Consistent marginals for the spin-½ XXZ J₁–J₂ chain with a field along x

Each site n ∈ ℤ has a spin Sₙ of length ½ (ħ = 1), and

H = Σₙ [SˣₙSˣₙ₊₁ + SʸₙSʸₙ₊₁ + 0.25 SᶻₙSᶻₙ₊₁ + 0.75 (SˣₙSˣₙ₊₂ + SʸₙSʸₙ₊₂) + 0.1875 SᶻₙSᶻₙ₊₂ − 1.5 Sˣₙ].

Bound the ground-state energy per site, e, by requiring a cluster's density matrix to look translation invariant.

Gaps and percentages come from the printed, rounded numbers, unless stated otherwise.

On S₁…S₄, sharing each term equally among its copies gives

K = (1/3) (Sˣ₁Sˣ₂ + Sʸ₁Sʸ₂ + Sˣ₂Sˣ₃ + Sʸ₂Sʸ₃ + Sˣ₃Sˣ₄ + Sʸ₃Sʸ₄) + (1/12) (Sᶻ₁Sᶻ₂ + Sᶻ₂Sᶻ₃ + Sᶻ₃Sᶻ₄) + (3/8) (Sˣ₁Sˣ₃ + Sʸ₁Sʸ₃ + Sˣ₂Sˣ₄ + Sʸ₂Sʸ₄) + (3/32) (Sᶻ₁Sᶻ₃ + Sᶻ₂Sᶻ₄) − (3/8) (Sˣ₁ + Sˣ₂ + Sˣ₃ + Sˣ₄),

whose translates add up to H. The lowest of the 16 levels of K is −0.56324. So e ≥ −0.5633 (bounds are verified and rounded outwards). Averaged over translations, the true state has the same reduced density matrix (marginal) on S₁S₂S₃ and S₂S₃S₄, and minimizing ⟨K⟩ under that condition raises the bound to −0.5231. To see what matters, each row below requires one more operator to have the same mean on all its copies in the cluster. Each was picked for its gain and simplicity, from up to 13 tried at that step.

operator | copies' means in the previous optimal density matrix | e ≥ | part of the full gain so far | lost if only this row is dropped (from unrounded values)
SˣₙSˣₙ₊₁ | 0.00, −0.25, 0.00 | −0.5586 | 12% | 8%
SˣₙSˣₙ₊₁ + SʸₙSʸₙ₊₁ | −0.16, 0.15, −0.16 | −0.5319 | 78% | 32%
Sˣₙ | 0.28, 0.11, 0.11, 0.28 | −0.5274 | 89% | 15%
SᶻₙSᶻₙ₊₁Sˣₙ₊₂ | −0.012, −0.028 | −0.5260 | 93% | 2%
SᶻₙSᶻₙ₊₁ | −0.054, −0.026, −0.040 | −0.5239 | 98% | 6%
SˣₙSᶻₙ₊₁Sᶻₙ₊₂ | −0.022, −0.016 | −0.5231 | 100% | 2%

The multipliers of these conditions add terms that cancel between translates. Rounded, they give the certificate

K′ = 0.19 (Sˣ₁Sˣ₂ + Sʸ₁Sʸ₂) + 0.62 (Sˣ₂Sˣ₃ + Sʸ₂Sʸ₃) + 0.19 (Sˣ₃Sˣ₄ + Sʸ₃Sʸ₄) + 0.015 Sᶻ₁Sᶻ₂ + 0.22 Sᶻ₂Sᶻ₃ + 0.015 Sᶻ₃Sᶻ₄ + 0.375 (Sˣ₁Sˣ₃ + Sʸ₁Sʸ₃) + 0.375 (Sˣ₂Sˣ₄ + Sʸ₂Sʸ₄) + 0.09375 Sᶻ₁Sᶻ₃ + 0.09375 Sᶻ₂Sᶻ₄ − 0.31 Sˣ₁ − 0.44 Sˣ₂ − 0.44 Sˣ₃ − 0.31 Sˣ₄ + 0.185 Sˣ₁Sˣ₂ − 0.37 Sˣ₂Sˣ₃ + 0.185 Sˣ₃Sˣ₄ + 0.275 Sᶻ₁Sᶻ₂Sˣ₃ − 0.275 Sᶻ₂Sᶻ₃Sˣ₄ − 0.275 Sˣ₁Sᶻ₂Sᶻ₃ + 0.275 Sˣ₂Sᶻ₃Sᶻ₄.

The lowest of the 16 levels of K′ is −0.5242. So e ≥ −0.5242. The last row's −0.5231 uses the multipliers before rounding, in a separate certificate.

Matrix-product states of bond dimension χ give e ≤ −0.465 (χ = 2), −0.474 (χ = 4), −0.479 (χ = 8) and −0.480 (χ = 16 to 32). The best product state found has −0.4341, so the correlation energy is about 0.0459. The table's three lower bounds impose no condition, equal means for the terms of H, and equal marginals. The gap from the third to −0.480 is given relative to the correlation energy.

cluster | states | no condition | terms of H | marginals | gap | time
S₁S₂S₃ | 8 | −43/64 | −0.588 | −0.588 | 235% | 0.02 s
S₁…S₄ | 16 | −0.5633 | −0.530 | −0.5231 | 94% | 0.03 s
S₁…S₅ | 32 | −0.585 | −0.506 | −0.501 | 46% | 0.03 s
S₁…S₆ | 64 | −0.538 | −0.499 | −0.496 | 35% | 0.2 s
S₁…S₇ | 128 | −0.536 | −0.497 | −0.493 | 28% | 3 s

Hence −0.493 ≤ e ≤ −0.480. The lower bound comes from the marginals on S₁…S₇, by a separate certificate that is not printed. On S₁…S₇, operators outside H close 24% of the gap left at −0.497.

uncertified mean | optimum on 4 spins | on 7 | trial state
SˣₙSˣₙ₊₁ + SʸₙSʸₙ₊₁ | −0.057 | −0.106 | −0.116
SᶻₙSᶻₙ₊₁ | −0.039 | −0.059 | −0.063
SˣₙSˣₙ₊₂ + SʸₙSʸₙ₊₂ | −0.135 | −0.059 | −0.055
SᶻₙSᶻₙ₊₂ | −0.091 | −0.020 | −0.011
Sˣₙ | 0.225 | 0.215 | 0.204
SˣₙSˣₙ₊₁ | −0.015 | −0.026 | −0.037
SᶻₙSᶻₙ₊₁Sˣₙ₊₂ | −0.019 | −0.033 | −0.035
SˣₙSᶻₙ₊₁Sᶻₙ₊₂ | −0.019 | −0.033 | −0.035

The optimum has entropy 1.35 bits on S₁…S₄ but 1.71 on S₁S₂S₃, a drop that no translation-invariant state can have. On S₁…S₇ the drop is 0.86 bits.

With coefficient g on O = Sˣₙ, equal marginals within S₁…S₆ and freshly optimized trial states with χ ≤ 16 give:

g | e ≥ | e ≤ | product state | gap | ⟨O⟩ at the optimum | in the trial state
−0.375 | −0.331 | −0.310 | −0.241 | 30% | 0.017 | 0.032
−0.75 | −0.363 | −0.349 | −0.276 | 19% | 0.167 | 0.163
−1.5 | −0.496 | −0.480 | −0.4341 | 35% | 0.201 | 0.204
−2.25 | −0.7147 | −0.7128 | −0.7029 | 19% | 0.456 | 0.446
−3 | −1.07630 | −1.07587 | −1.06250 | 3.2% | 0.492 | 0.493